A moment bootstrap for the spinless t–V model on the hyperkagome lattice at n = 1/2

Spinless fermions move on an infinite three-dimensional lattice with sites A, B, C, D, E and F in each cell. Each cell's bonds, with the far end's cell offset in brackets, are A–B, A–C, A–D, B–C, B–E, C–F, D–B(1,0,0), D–E(1,0,0), E–C(0,1,0), E–F(0,1,0), F–A(0,0,1), F–D(0,0,1). Each site has four bonds.

  H = Σ_bonds [−t T_ij + V q_i q_j],

with T_ij = c†_i c_j + h.c. and q_i = n_i − ½. Here t = 1 and V = −0.5. There are n = 1/2 fermions per site, or 3 per cell, and e is the ground-state energy per site. Which families of operators raise the lower bound on e most?

Bounds on e are rounded outwards (lower ones down, upper ones up), and a tiny safety margin can shift even round values. Gaps and percentages come from the rounded bounds.

For any operators O_a, the matrix ⟨O_a† O_b⟩ is positive semidefinite. The expectation values (moments) of a ground state averaged over the symmetries of H obey this. So the least energy of all symmetric moments that do, and that have the given density, is a lower bound, which a sum of squares certifies. Sites are named by position, so B100 is site B of cell (1,0,0). The equation of motion
  [c(A001), H] = −[c(F000) + c(B001) + c(C001) + c(D001)] − 0.5 [q(F000) + q(B001) + q(C001) + q(D001)] c(A001)
suggests which O to try.

Positive density matrices on single bonds, kept throughout, give e ≥ −1.75001. At that optimum the amplitudes g = ⟨c†_i c_j⟩ around a site have Σg² = 4 × 0.500² ≈ 1.000, above Pauli's limit ⟨n⟩(1 − ⟨n⟩) = 0.500 × 0.500 ≈ 0.250. Operators are taken from windows: those of radius 0 to 3, counted in bonds, around the sites A000 B000 C000 hold 3, 9, 21 and 45 sites. Taking as O every c_i and c†_i in the largest window gives −0.91360. With windows of radius 0, 1, 2 and 3 this bound is −1.00001, −0.94592, −0.92805 and −0.91360.

Upper bounds come from trial states. Uncorrelated sites, filled at random, have energy 0. A Hartree–Fock state with about equal densities on all sites gives e ≤ −0.82905. Separate rods holding 41/48 of the bonds, in matrix-product states of bond dimension 50, give e ≤ −0.75505. A gap is the distance from a lower bound to −0.82905, relative to the energy 0.82905 gained over the uncorrelated sites.

Each round now tries every remaining family and keeps the best. One-site operators fill the window of radius 3, and the others that of radius 2, which has 30 bonds. Here a pair i, j is a bond; a triple i, j, k is any three connected sites; l is two bonds from i. Adjoints are included. The 5-site ρ is the density matrix of the sites D000 A100 B100 C100 E100. A ground state also has ⟨[H, O]⟩ = 0, which is tried for number-conserving O of low degree whose equation needs no new moments. Trials above a size limit were skipped. Each entry is the rise of the rounded lower bound, in percent of the distance 0.08455 from −0.91360 to the upper bound, and 0 stands for anything under 0.05.
family | new moments at first | round 1 | round 2 | round 3
{n_i, c†_i c_j} | 208 | 43.4 | 0 | 0
c_i c_j | 44 | 0 | 0 | 0
q_i c_j | 300 | 82.5 | kept | kept
q_i q_j | 43 | 0 | 0 | 0
c†_i c_j c_k | 1184 | 58.1 | not tried | not tried
q_i q_j c_k | 1237 | 0 | not tried | not tried
c_i c_j c_k | 139 | 0 | 0 | 0
c†_i c_l | 129 | 0 | 0 | 0
c_i c_l | 71 | 0 | 0 | 0
q_i c_l | 460 | 0 | 2.6 | kept
5-site ρ | 42 | 52.4 | 0.6 | 0.1
⟨[H, O]⟩ = 0 | 0 | no equations | 0 | 0
Once q_i c_j is in, the gain from q_i c_l grows from 0% to 2.6%. Most of what 5-site ρ offered in round 1 is also supplied by q_i c_j. Most of what {n_i, c†_i c_j} offered in round 1 is also supplied by q_i c_j.

In the ladder each row adds to those above it. The last columns are some uncertified means at one optimum. Sums and limits use their unrounded values.
added | moments | largest matrix | seconds for this solve alone | lower bound | gap | T_ij | q_i q_j | Σg² | Pauli's limit
bonds only | 3 | 2 | <0.1 | −1.75001 | 111% | 1.000 | −0.250 | 1.000 | 0.250
c_i | 52 | 45 | <0.1 | −0.91360 | 10% | 0.442 | 0.029 | 0.196 | 0.250
q_i c_j | 352 | 105 | 0.6 | −0.84387 | 1.8% | 0.438 | −0.032 | 0.192 | 0.250
q_i c_l | 1112 | 177 | 4 | −0.84163 | 1.5% | 0.439 | −0.036 | 0.193 | 0.250
5-site ρ | 1131 | 177 | 4 | −0.84154 | 1.5% | 0.439 | −0.037 | 0.193 | 0.250

From the bound −0.84154 after round 3, leaving out c_i costs 0.03504; q_i c_j costs 0.02312; q_i c_l costs 0.00186; 5-site ρ costs 0.00009.

The gap 0.01249 of the best bound splits among the terms of H by the difference of their uncertified means:
term | coefficient per site | mean in the bound | in the best trial state | part of the gap
T_ij | −2 | 0.43904 | 0.43857 | 0.0009
q_i q_j | −1 | −0.03654 | −0.04809 | 0.0116

Result: −0.84154 ≤ e ≤ −0.82905, a gap of 1.5%.